H in a tube of radius 8, m = 1: a lower bound from the local energy, built term by term

An electron moves at distance r from a charge 1 fixed at the origin, and at distance ρ from the z axis. A hard wall confines it to ρ ≤ 8. E is the lowest level with angular momentum 1 about the z axis. In atomic units
  H = −∇²/2 + V, with V = −1/r.
A large variational calculation gives E ≈ −0.111056 (computed). The task is to prove a lower bound without a basis set.

The configurations are 0 ≤ ρ ≤ r with ρ ≤ 8. The lowest state is unique and has no nodes beyond those that its symmetry forces, so it is χ times a function of r and ρ, where χ = x + iy. As ∇²χ = 0, ∇²(χf) = χΔf, where Δf = ∇²f + 2∇χ·∇f/χ. Then
  |∇r|² = 1, |∇ρ|² = 1, ∇r·∇ρ = ρ/r, Δr = 4/r, Δρ = 3/ρ.

The local energy of φ = χ exp(−S) is
  W = Hφ/φ = V + ΔS/2 − |∇S|²/2.
For any state ψ of this form, integration by parts gives ⟨ψ|H − W|ψ⟩ = ∫|∇ψ − ψ∇φ/φ|²/2 ≥ 0, so E ≥ inf W (Barta's inequality). Here S must be finite inside the region. It may have cusps, but no kink across a surface, which would add a delta function to W. W is concave in the coefficients of S, so optimizing them is a convex problem with one constraint for each configuration, and only a few constraints are active. Adding a multiple of f to S changes W at the rate Δf/2 − ∇S·∇f. It can raise the best bound by at most its coefficient times the sum of these rates, weighted by the active constraints' Lagrange multipliers. Limits are for ε → 0⁺. Where W diverges, the constraint is that its leading coefficient is not negative, and the rates are those of that coefficient. The rates use the printed coefficients. Multipliers and optimized values are only computed. The multipliers add up to 1, apart from those where W diverges, and negligible ones are left out. “Proved” means that W ≥ the bound, with its denominators cleared, was verified rigorously for all configurations by Bernstein subdivision. Proved bounds are rounded down, and the gaps and their percentages come from the bounds and E as printed.

Start with S = αr + β ln(64 − ρ²), for which
  W = (2α − 1)/r − α²/2 − 4β/(64 − ρ²) + 2αβρ²/(r(64 − ρ²)) − 2(β² + β)ρ²/(64 − ρ²)².
With β = −0.08 and α = 0.5, E ≥ −0.1247 is proved, which leaves a gap of 0.014 to the computed E.
At the optimum, the active constraints are:
  (1) r = 5.3, ρ = 5.3 (perpendicular to the axis): multiplier 1
  (2) r = ε, ρ = 0 (at the origin, along the axis): εW → 2α − 1, multiplier 0.074
Constraint (1) lies on r = ρ, where
  W = (2α − 1)/ρ − 4β/(64 − ρ²) − 2βρ²/(64 − ρ²)² − (α − 2βρ/(64 − ρ²))²/2.

Each new term comes from a scan of simple ones, with constants sized from the variational wave function. Every candidate in turn is added, with all the coefficients roughly optimized, and one is picked by how much of the gap it closes, with a penalty for a long Δf. The other candidates shown are sampled afterwards, favouring those that gain, but leaving out any that beat it or nearly tie. Pairs of the candidates shown are tried too, though some may be skipped. A pair is kept only if it looks clearly better than those tried that include the term picked and have no tiny coefficient. The search also tries dropping a term that it added earlier, or changing any constant in it. These tries are reported only when they are adopted.

Round 1. About 55 candidates are tried for a term γf, including these:
  f = ρ², Δf = 8.
  f = ρ⁴, Δf = 24ρ².
  f = ρ²/(r(1 + r)), Δf = 8/(r(1 + r)) − 6ρ²/(r³(1 + r)) − 6ρ²/(r²(1 + r)²) + 2ρ²/(r(1 + r)³).
  f = ln(50 + r²), Δf = 10/(50 + r²) − 4r²/(50 + r²)².
  f = ln(50 + ρ²), Δf = 8/(50 + ρ²) − 4ρ²/(50 + ρ²)².
With all the coefficients optimized again:
  f | rates at (1), (2) | weighted sum | best γ | bound
  ρ² | −1.6, 0 | −1.6 | −0.011 | −0.1153
  ρ⁴ | 25, 0 | 25 | 0.000010 | −0.1245
  ρ²/(r(1 + r)) | −0.038, 4 | 0.26 | no gain (meaning under about 1% of what is left to gain)
  ln(50 + r²) | −0.016, 0 | −0.016 | −0.25 | −0.1228
  ln(50 + ρ²) | −0.029, 0 | −0.029 | −0.31 | −0.1192
Keep ρ², so that S = αr + β ln(64 − ρ²) + γρ².
With γ = −0.011, β = −0.873 and α = 0.502, E ≥ −0.1155 is proved, which leaves a gap of 0.0044.
At the optimum, the active constraints are:
  (1) r = 2.4, ρ = 2.4 (perpendicular to the axis): multiplier 0.59
  (2) r = 6.1, ρ = 6.1 (perpendicular to the axis): multiplier 0.27
  (3) r = 1/ε, ρ = 0 (far away, along the axis): W → −α²/2 − β/16 + 4γ, multiplier 0.14

Round 2. About 55 candidates are tried for a term δf, including these:
  f = rρ²/(5 + r²), Δf = 8r/(5 + r²) + 8ρ²/(r(5 + r²)) − 22rρ²/(5 + r²)² + 8r³ρ²/(5 + r²)³.
  f = ρ²/r, Δf = 8/r − 6ρ²/r³.
  f = ρ²/(r(10 + r)), Δf = 8/(r(10 + r)) − 6ρ²/(r³(10 + r)) − 6ρ²/(r²(10 + r)²) + 2ρ²/(r(10 + r)³).
  f = ρ⁴/(5 + r²), Δf = 24ρ²/(5 + r²) − 26ρ⁴/(5 + r²)² + 8r²ρ⁴/(5 + r²)³.
  f = ρ³/(1 + r), Δf = 15ρ/(1 + r) − 10ρ³/(r(1 + r)²) + 2ρ³/(1 + r)³.
  f = r³, Δf = 18r. It makes ε⁴W → −9δ²/2 at r = 1/ε, ρ = 0, so δ = 0.
  f = ρ⁴/r³, Δf = 24ρ²/r³ − 24ρ⁴/r⁵.
With all the coefficients optimized again:
  f | rates at (1), (2), (3) | weighted sum | best δ | bound
  rρ²/(5 + r²) | 0.19, −0.63, 0 | −0.058 | −0.0014 | −0.1152
  ρ²/r | −0.10, −0.60, 0 | −0.22 | −0.00097 | −0.1151
  ρ²/(r(10 + r)) | −0.019, −0.029, 0 | −0.019 | −0.0087 | −0.1151
  ρ⁴/(5 + r²) | 1.4, −6.0, 0 | −0.79 | −0.0018 | −0.1142
  ρ³/(1 + r) | 1.1, −5.2, 0 | −0.76 | −0.0021 | −0.1141
  ρ⁴/r³ | −0.52, −0.77, 0 | −0.51 | −0.00063 | −0.1150
Keep ρ³/(1 + r), so that S = αr + β ln(64 − ρ²) + γρ² + δρ³/(1 + r).
With δ = −0.002, γ = −0.0106, β = −0.92 and α = 0.507, E ≥ −0.1143 is proved, which leaves a gap of 0.0032.

So far, S = 0.507r − 0.92 ln(64 − ρ²) − 0.0106ρ² − 0.002ρ³/(1 + r)
gives E ≥ −0.1143. The gap is 24% of the first one.

The search went further. Those steps are left out, as each gained little or was not proved, but they did lead to a better bound. The best one proved is E ≥ −0.1138, which leaves a gap of 0.0027, and comes from
  S = 0.501r − 0.97 ln(64 − ρ²) − 0.0114ρ² − 0.005ρ³/(1 + r) + 0.03rρ²/(20 + r²).